Is there a gap in the truncated ν = 1/3 Haldane pseudopotential on a thin cylinder?

Spinless fermions fill an infinite row of Landau orbitals, at any filling, with H = Σ(nᵢnᵢ₊₂ + κqᵢ†qᵢ), qᵢ = cᵢ₊₁cᵢ₊₂ − λcᵢcᵢ₊₃, κ = 1/4 and λ = 1. Each nᵢnᵢ₊₂ is shared equally by the two four-site terms that contain it. In occupation numbers H = Σhᵢ, where hᵢ acts on 4 consecutive sites as (1/2)P₁ + (1/2)P₂ + (3/4)P₃ + (3/2)P₄, with orthogonal projectors on
P₁: |0110⟩ − |1001⟩
P₂: the span of |0101⟩, |1010⟩
P₃: the span of |0111⟩, |1011⟩, |1101⟩, |1110⟩
P₄: |1111⟩
Bound Δ, the infimum of the positive spectrum over all finite defects and domain walls between zero-energy states.

All bounds are rounded outwards (lower ones down, upper ones up). The percentage width comes from the printed bounds, as does the percentage after “at least”, which is rounded down.

The moves conserve the count N(1). Up to period 3, the repeating pattern on which no term acts is 0.

Upper bounds. H maps a finite defect in such patterns only to other shapes and positions of it, and any positive level among these is at least Δ. A search of hundreds of defects for low levels gave these examples:
- …000 100011 000…, …000 1001001 000… and …000 110001 000… form a closed class, which stays in place. On it 4H = [[1,−1,0], [−1,2,−1], [0,−1,1]]. Here there is 1 zero mode, and the next level is 1/4.
- …000 11000011 000…, …000 100100011 000…, …000 110001001 000…, …000 1001001001 000… and …000 1000110001 000… form a closed class, which stays in place. On it 4H = [[2,−1,−1,0,0], [−1,2,0,−1,0], [−1,0,2,−1,0], [0,−1,−1,3,−1], [0,0,0,−1,1]]. Here there is 1 zero mode, and the next level is at most 0.2075, a root of 32x³ − 64x² + 36x − 5.
- …000 11000100011 000… belongs to a closed class of 8 shapes, which stays in place. Here there is 1 zero mode, and the next level is at most 0.1883, a root of 64x³ − 112x² + 56x − 7.

On 5 sites, h₁+h₂ splits the strings on which it acts into connected classes:
00101 (and 1 more with this spectrum): 1/2
00110 01001 (and 1 more with this spectrum): [[1,−1], [−1,1]]/4, eigenvalues 0, 1/2
00111 (and 1 more with this spectrum): 3/4
01010 (and 1 more with this spectrum): 1
01011 (and 1 more with this spectrum): 5/4
01101 10011 (and 1 more with this spectrum): [[4,−1], [−1,1]]/4, characteristic polynomial 16x² − 20x + 3, eigenvalues (5 − √13)/8, (5 + √13)/8
01110 (and 3 more with this spectrum): 3/2
01111 (and 1 more with this spectrum): 9/4
11111: 3

On 7 sites, h₁+h₂+h₃+h₄ has these lowest classes:
0000101 (and 3 more with this spectrum): 1/2
0000110 0001001 (and 3 more with this spectrum): [[1,−1], [−1,1]]/4, eigenvalues 0, 1/2
0000111 (and 3 more with this spectrum): 3/4
0001101 0010011 (and 1 more with this spectrum): [[4,−1], [−1,1]]/4, characteristic polynomial 16x² − 20x + 3, eigenvalues (5 − √13)/8, (5 + √13)/8
0010110 0011001 0100101 (and 1 more with this spectrum): [[6,−1,0], [−1,2,−1], [0,−1,3]]/4, characteristic polynomial 64x³ − 176x² + 136x − 27, eigenvalues 0.307, 0.880, 1.56
0011010 0100110 0101001 (and 1 more with this spectrum): [[6,−1,0], [−1,2,−1], [0,−1,5]]/4, characteristic polynomial 64x³ − 208x² + 200x − 49, eigenvalues 0.373, 1.31, 1.57
0101101 0110011 1001011 (and 1 more with this spectrum): [[9,−1,0], [−1,2,−1], [0,−1,6]]/4, characteristic polynomial 64x³ − 272x² + 328x − 93, eigenvalues 0.409, 1.55, 2.29
0110001 1000110 1001001: [[1,0,−1], [0,1,−1], [−1,−1,2]]/4, eigenvalues 0, 1/4, 3/4
0110101 1001101 1010011 (and 1 more with this spectrum): [[8,−1,0], [−1,5,−1], [0,−1,3]]/4, characteristic polynomial 64x³ − 256x² + 308x − 109, eigenvalues 0.639, 1.28, 2.08

Lower bounds. Let εₘ be the least nonzero level of m consecutive terms with open ends. Terms more than 3 apart commute, so their products are ≥ 0, and ‖h‖ ≤ 3/2. Squaring the block and adding its translates, as Knabe did, then gives Δ ≥ (mεₘ − 3² × 3/2)/(m − 3), which no length below makes positive. More flexibly, a semidefinite program makes Σᵢⱼhᵢhⱼ/(m − |i − j|) − γΣhᵢ/m + Y⊗1 − 1⊗Y ≥ 0 on the block, where Y acts on the excited states of m − 1 terms, within each class of strings that they connect. Over all translates Y cancels and only distant products are missing, so H² ≥ γH and Δ ≥ γ.
m | largest matrix | εₘ ≥ | in the class of | unknowns in Y | γ | seconds
4 | 3 | 0.1743 | 0001101 | 58 | none | 0.06
5 | 6 | 0.0750 | 01100011 | 138 | none | 0.1
6 | 6 | 0.0750 | 001100011 | 327 | none | 0.2
7 | 10 | 0.0750 | 0001100011 | 760 | 0.130 | 3
8 | 10 | 0.0750 | 00001100011 | 1756 | 0.130 | 6
9 | 20 | 0.0750 | 000001100011 | 4051 | 0.130 | 22

What mattered at m = 8. Each version of that inequality is limited by a worst block state (uncertified), whose products at distance 0, 1, … add up to about the best γ, in units of its energy. With Y = 0 it has 10, 27, ≈0, 13, 13, ≈0, 27, 10% of its energy on successive terms (averaged over degenerate states), whereas Y forces equal shares.
version | % of its energy in the leading parts of h | products by distance | γ
Y = 0 | P₁: 80, P₃: 20 | 0.549, −0.322, ≈0, −0.302, ≈0, ≈0, ≈0, ≈0 | none
no products beyond distance 3 | P₁: 100 | 0.500, ≈0, ≈0, −0.500 | none
full | P₁: 100 | 0.500, ≈0, ≈0, −0.385, ≈0, ≈0, 0.016, ≈0 | 0.130

So 0.130 ≤ Δ ≤ 0.1883, a width of 31% of the upper bound. The level ε₉ ≤ 0.0751, with 12, 28, ≈0, ≈0, 20, ≈0, ≈0, 28, 12% of its energy on successive terms (averaged over its degenerate states), lies at least 42% below Δ: the ends put it inside the bulk gap.